Exact dimer ground states of a spin-½ chain with two dimers per cell

Each cell n ∈ ℤ has spins aₙ, bₙ, cₙ and dₙ of length ½ (ħ = 1), in that order. With Tₙ = aₙ + bₙ and Uₙ = cₙ + dₙ,

H = D + λV, D = Σₙ [0.5 Tₙ² + 0.5 Uₙ²], V = Σₙ [dₙ·Tₙ + 2 bₙ₊₁·Uₙ].

Singlets on these dimers have energy 0. Bracket the range −λ₋ ≤ λ ≤ λ₊ in which no state is lower.

Bounds are rounded outwards (lower ones down, upper ones up), but values after ≈ are rounded to the nearest. Percentages come from the printed bounds.

If C is a spin, or a sum of spins, outside a dimer of total spin T, and has length at most ℓ, then −r T²/2 ≤ C·T ≤ ℓ T²/2, with r = 1 for ℓ = ½ and ℓ + 1 otherwise, the triplet being the worst case. H ≥ 0 as long as each dimer's term in D pays for its terms in λV.

For λ > 0, the terms of V, grouped by dimer, obey dₙ·Tₙ ≥ −Tₙ²/2 and 2 bₙ₊₁·Uₙ ≥ −2 Uₙ²/2, so λ₊ ≥ 1/2. H is also the sum of the translates of

0.28 T₁² + 0.22 T₂² + 0.5 U₁² + λ[d₁·T₁ + 2 b₂·U₁],

which on a₁…b₂ first turns negative at |λ| = 0.6305 for total spin 0, 0.6306 for 1 and 0.9926 for 2 (and no sooner for any other), so λ₊ ≥ 0.63.

Any state with ⟨λV⟩ < 0 wins once |λ| > ⟨D⟩/|⟨V⟩|. Trial states that gained little or nothing are left out. As a product state that repeats every cell, couple a₁ with d₁ to a singlet, so that ⟨a₁·d₁⟩ = −3/4; likewise c₁ with b₂. Per cell this has ⟨D⟩ = 3/2 and ⟨V⟩ = −9/4, so λ₊ ≤ 2/3. Matrix-product states of bond dimension χ give λ₊ ≤ 1.6043/2.4686 ≤ 0.6499 (χ = 4) and 1.4319/2.2310 ≤ 0.6419 (χ = 8). The shares printed above for a₁…b₂ are rounded, so its optimized bound below is higher. Sharing each term among its copies in a cluster, equally or optimally, gives these lower bounds on λ₊:

best cluster tried of each length | equal shares | optimized | short of 0.6419 by | time
a₁…b₂ | 0.616 | 0.6319 | 1.6% | 0.03 s
a₁…c₂ | 0.616 | 0.6319 | 1.6% | 0.03 s
a₁…d₂ | 0.385 | 0.6356 | 0.98% | 0.05 s
a₁…a₃ | 0.385 | 0.6356 | 0.98% | 0.07 s
a₁…b₃ | 0.607 | 0.6383 | 0.56% | 0.2 s
a₁…c₃ | 0.607 | 0.6383 | 0.56% | 0.6 s
a₁…d₃ | 0.481 | 0.6388 | 0.48% | 3 s

So 0.6388 ≤ λ₊ ≤ 0.6419. The lower bound comes from the row a₁…d₃, and the upper from the state with χ = 8, by separate certificates that are not printed.

For λ < 0, the terms of −V, grouped by dimer, obey −dₙ·Tₙ ≥ −(1/2) Tₙ²/2 and −2 bₙ₊₁·Uₙ ≥ −Uₙ²/2, so λ₋ ≥ 1.

As a product state that repeats every cell, couple c₁ + b₂ (spin 1) with a₂ to total spin ½, pointing up, so that, for example, ⟨c₁·a₂⟩ = −1/2, ⟨cᶻ₁⟩ = 1/3 and ⟨aᶻ₂⟩ = −1/6; point d₁ up. Per cell this has ⟨D⟩ = 7/6 and ⟨V⟩ = 11/12, so λ₋ ≤ 14/11 ≈ 1.2727. The best state of a finite run, with singlets elsewhere, gives λ₋ ≤ 1.2231 on c₁…d₂ (total spin 1), 1.1805 on c₁…b₃ (1), 1.1730 on c₁…d₃ (1) and 1.1670 on c₁…b₄ (1). Matrix-product states give λ₋ ≤ 1.3066/1.1265 ≤ 1.1599 (χ = 4) and 1.2802/1.1075 ≤ 1.156 (χ = 8). Clusters give these lower bounds on λ₋:

best cluster tried of each length | equal shares | optimized | short of 1.156 by | time
c₁…d₂ | 0.724 | 1.144 | 1.0% | 0.03 s
b₁…d₂ | 0.724 | 1.144 | 1.0% | 0.03 s
a₁…d₂ | 0.631 | 1.1472 | 0.76% | 0.05 s
a₁…a₃ | 0.631 | 1.1472 | 0.76% | 0.07 s
c₁…d₃ | 0.8629 | 1.1504 | 0.48% | 0.2 s
b₁…d₃ | 0.8629 | 1.1504 | 0.48% | 0.4 s
a₁…d₃ | 0.810 | 1.1515 | 0.39% | 3 s

So 1.1515 ≤ λ₋ ≤ 1.156. The lower bound comes from the row a₁…d₃, and the upper from the state with χ = 8, by separate certificates that are not printed.